Glauber dynamics of the three-state Potts model on the breathing kagome lattice

Every site of the breathing kagome lattice (each site has 2 up-triangle bonds and 2 down-triangle bonds) has a colour a, b or c. A configuration's weight has a factor 6 per up-triangle bond with equal colours and 4/5 per down-triangle bond with equal colours. At rate 1 each site is redrawn given the rest. Bound the generator's least nonzero decay rate Δ, for all large periodic systems whose sides are multiples of 6 cells.

All bounds and ranges are rounded outwards (lower limits down, upper ones up).

Dobrushin's bound. A one-site difference between two coupled copies heals at rate 1. It spreads to a neighbour no faster than its influence, the total variation by which it changes that neighbour's law. So Δ ≥ 1 − Σ influence. Throughout, outside neighbours are treated as independent, even if shared or adjacent, which only adds cases. A site's law, as one neighbour (the partner) changes, with one row for each value of its odds, up to symmetry:
other neighbours | odds a:b:c without the partner | odds if the partner is a, b, c | influence (decimals rounded up)
up-triangle bond:
up-triangle a, down-triangle bc | 15:2:2 | 45:1:1, 15:12:2, 15:2:12 | 600/1363
up-triangle a, down-triangle bb | 150:16:25 | 900:16:25, 150:96:25, 75:8:75 | 0.4818
up-triangle a, down-triangle ab | 24:4:5 | 144:4:5, 24:24:5, 12:2:15 | 260/493
up-triangle a, down-triangle aa | 96:25:25 | 576:25:25, 96:150:25, 96:25:150 | 0.5659
down-triangle bond:
up-triangle ab, down-triangle c | 15:15:2 | 12:15:2, 15:12:2, 75:75:8 | 3/29
up-triangle ab, down-triangle a | 24:30:5 | 96:150:25, 24:24:5, 12:15:2 | 0.1007
up-triangle aa, down-triangle b | 180:4:5 | 144:4:5, 900:16:25, 45:1:1 | 13/799
up-triangle aa, down-triangle a | 144:5:5 | 576:25:25, 144:4:5, 144:5:4 | 112/5321
With the largest influences rounded up, 1 − (2·0.5659 + 2·3/29) is about −0.34, so it fails.

Pairs. Minus the generator is a sum H of projectors hₓ = 1 − (conditional average over site x), which commute unless adjacent, so H² ≥ H + Σ{h,h′} over bonds. Also {h,h′} ≥ −c(h + h′), with c the two sites' maximal correlation given the rest. The largest distinct values:
bond | their odds without each other | joint weights | c²
up-triangle | 96:25:25, 96:25:25 | [[55296,2400,2400], [2400,3750,625], [2400,625,3750]] | 0.3202
down-triangle | 15:15:2, 15:15:2 | [[900,1125,150], [1125,900,150], [150,150,16]] | 9/841
So the largest c on each bond equals the largest influence, and this gains nothing on Dobrushin.

Clusters. A semidefinite program shares the products in H² among the connected sets of k sites, so that each set's Σb{h,h′} + Σah is ≥ 0 for every boundary. Then Δ ≥ 1 − Σa, summed over the sets that contain a site.
k | shapes | boundary cases | Δ ≥ (each a constant) | Δ ≥ (each a depends on the neighbours) | unknowns in the latter | seconds
2 | 2 | 342 | fails (≈ −0.34) | fails (≈ −0.12) | 108 | 0.3

Upper bound. Δ ≤ ⟨H²⟩/⟨H⟩ for any test function. Take Σεₓuₓ, with u = 0, 1, −1 on a, b, c and ε having phases in multiples of π/3 whose differences have mean cosine 1 on up-triangle bonds and −1/2 on down-triangle bonds (averaging over the pattern's symmetric images gives every such bond that mean). With dₓ = hₓuₓ, the ratio is 1 + 2Σ_bonds Re(ε*ε′)⟨dd′⟩/Σ_sites |ε|²⟨d²⟩. Each average lies between its extremes over all boundary conditions of a surrounding patch:
patch | ⟨d²⟩ | ⟨dd′⟩ up-triangle | ⟨dd′⟩ down-triangle | Δ ≤
7 sites (0.05 s) | 0.122 to 0.167 | −0.0771 to −0.0536 | 0.00188 to 0.00299 | 0.347
10 sites (0.06 s) | 0.123 to 0.166 | −0.077 to −0.0544 | 0.00189 to 0.00298 | 0.334
12 sites (0.2 s) | 0.129 to 0.164 | −0.076 to −0.0566 | 0.0019 to 0.00297 | 0.299
Per cell, the last is 1 + (−6·0.0566 − 3·0.0019)/(3·0.164). So Δ ≤ 0.299, and none of these lower bounds is positive.